Building the Kantorovich potential of three dipoles on 8 sites of a triangular lattice

A finite lattice model has three dipoles, at most one per site. Along two unit vectors at 60°, the sites are A (3,0), B (3,1), C (1,2), D (2,2), E (0,3), F (0,4), G (1,4), H (0,5):

     A
      B
   C D
  E
   F G
    H

The dipolar pair energy 216/r³ is rounded to w = 216, 42, 27, 12, 8, 5, 5, 3 at squared distances r² = 1, 3, 4, 7, 9, 12, 13, 19. The mean occupations are ρ = A 0.1, B 0.2, C 0.3, D 0.3, E 0.5, F 0.8, G 0.4, H 0.4. A plan is a mixture of configurations (lists of occupied sites) with these means, and V is the least mean repulsion of any plan. No quantum state with these occupations has less.

The pair energies are
    B  C   D   E   F   G   H
A 216 27  42   8   5   5   3
B     42 216  12   8  12   5
C        216 216  42  27  12
D             42  27  42  12
E                216  42  27
F                    216 216
G                        216

Given any potential u on the sites, call a configuration's repulsion minus its sum of u its net energy. If c is the lowest of the 56 net energies, averaging gives V ≥ c + Σ u_i ρ_i. Start from the Hartree potential Σ_{j≠i} w_ij ρ_j, rounded: u = A 75, B 118, C 233, D 176, E 281, F 304, G 304, H 281. The lowest is DEH, with c = 81 − 176 − 281 − 281 = −657, so V ≥ −657 + 771.5 = 114.5.

If every lowest configuration has at most k dipoles in a set S, but ρ(S) > k, raising u on S by δ gains δ(ρ(S) − k), until a fuller configuration ties. Each step scans many sets for an S with a large gain. It lists the configurations that are lowest, then one that ties with them soonest and its present net energy. A site written twice counts double, and is raised by 2δ.
1. S = F has ρ = 0.8 but gets none from DEH. BCF has 1 there, at 92 − 118 − 233 − 304 = −563, so δ = 94. Now u = (75, 118, 233, 176, 281, 398, 304, 281), c = −657, V ≥ 189.7.
2. S = EF has ρ = 1.3 but gets 1 from BCF, DEH. DEF has 2 there, at 285 − 176 − 281 − 398 = −570, so δ = 87. Now u = (75, 118, 233, 176, 368, 485, 304, 281), c = −744, V ≥ 215.8.
3. S = ABDFGH has ρ = 2.2 but gets 2 from BCF, DEF, DEH. DFH has 3 there, at 255 − 176 − 485 − 281 = −687, so δ = 57. Now u = (132, 175, 233, 233, 368, 542, 361, 338), c = −858, V ≥ 227.2.
4. S = AEFGH has ρ = 2.2 but gets at most 2 from BCF, DEF, DEH, DFH. AEF has 3 there, at 229 − 132 − 368 − 542 = −813, so δ = 45. Now u = (177, 175, 233, 233, 413, 587, 406, 383), c = −948, V ≥ 236.2.
5. S = BCEFGH has ρ = 2.6 but gets 2 from AEF, DEF, DEH, DFH. CFG has 3 there, at 285 − 233 − 587 − 406 = −941, so δ = 7. Now u = (177, 182, 240, 233, 420, 594, 413, 390), c = −962, V ≥ 240.4.
6. S = EFGH has ρ = 2.1 but gets 2 from AEF, CFG, DEF, DEH, DFH. EFG has 3 there, at 474 − 420 − 594 − 413 = −953, so δ = 9. Now u = (177, 182, 240, 233, 429, 603, 422, 399), c = −980, V ≥ 241.3.
7. S = B has ρ = 0.2 but gets none from AEF, CFG, DEF, DEH, DFH, EFG. BEF has 1 there, at 236 − 182 − 429 − 603 = −978, so δ = 2. Now u = (177, 184, 240, 233, 429, 603, 422, 399), c = −980, V ≥ 241.7.
8. S = ABGH has ρ = 1.1 but gets at most 1 from AEF, BEF, CFG, DEF, DEH, DFH, EFG. AFG has 2 there, at 226 − 177 − 603 − 422 = −976, so δ = 4. Now u = (181, 188, 240, 233, 429, 603, 426, 403), c = −984, V ≥ 242.1.
9. S = ABCEFGHH has ρ = 3.1 but gets 3 from AEF, AFG, BEF, CFG, DEH, DFH, EFG. BEH has 4 there, at 44 − 188 − 429 − 403 = −976, so δ = 8. Now u = (189, 196, 248, 233, 437, 611, 434, 419), c = −1008, V ≥ 242.9.

The lowest configurations can now be mixed into ρ, and such a plan attains the bound:
probability | configuration | repulsion | sum of u
0.2 | BEF | 12 + 8 + 216 = 236 | 1244
0.2 | CFG | 42 + 27 + 216 = 285 | 1293
0.2 | DEH | 42 + 12 + 27 = 81 | 1089
0.1 | AFG | 5 + 5 + 216 = 226 | 1234
0.1 | CFH | 42 + 12 + 216 = 270 | 1278
0.1 | DFH | 27 + 12 + 216 = 255 | 1263
0.1 | EFG | 216 + 42 + 216 = 474 | 1482
Hence V = 0.2·236 + 0.2·285 + 0.2·81 + 0.1·226 + 0.1·270 + 0.1·255 + 0.1·474 = 242.9, which is 142.79 below the mean field, Σ_{i<j} w_ij ρ_i ρ_j = 385.69. Relative to that 142.79, the gap was 90% initially, 19% after step 2, 1.8% after step 5, 0.84% after step 7 and 0.56% after step 8.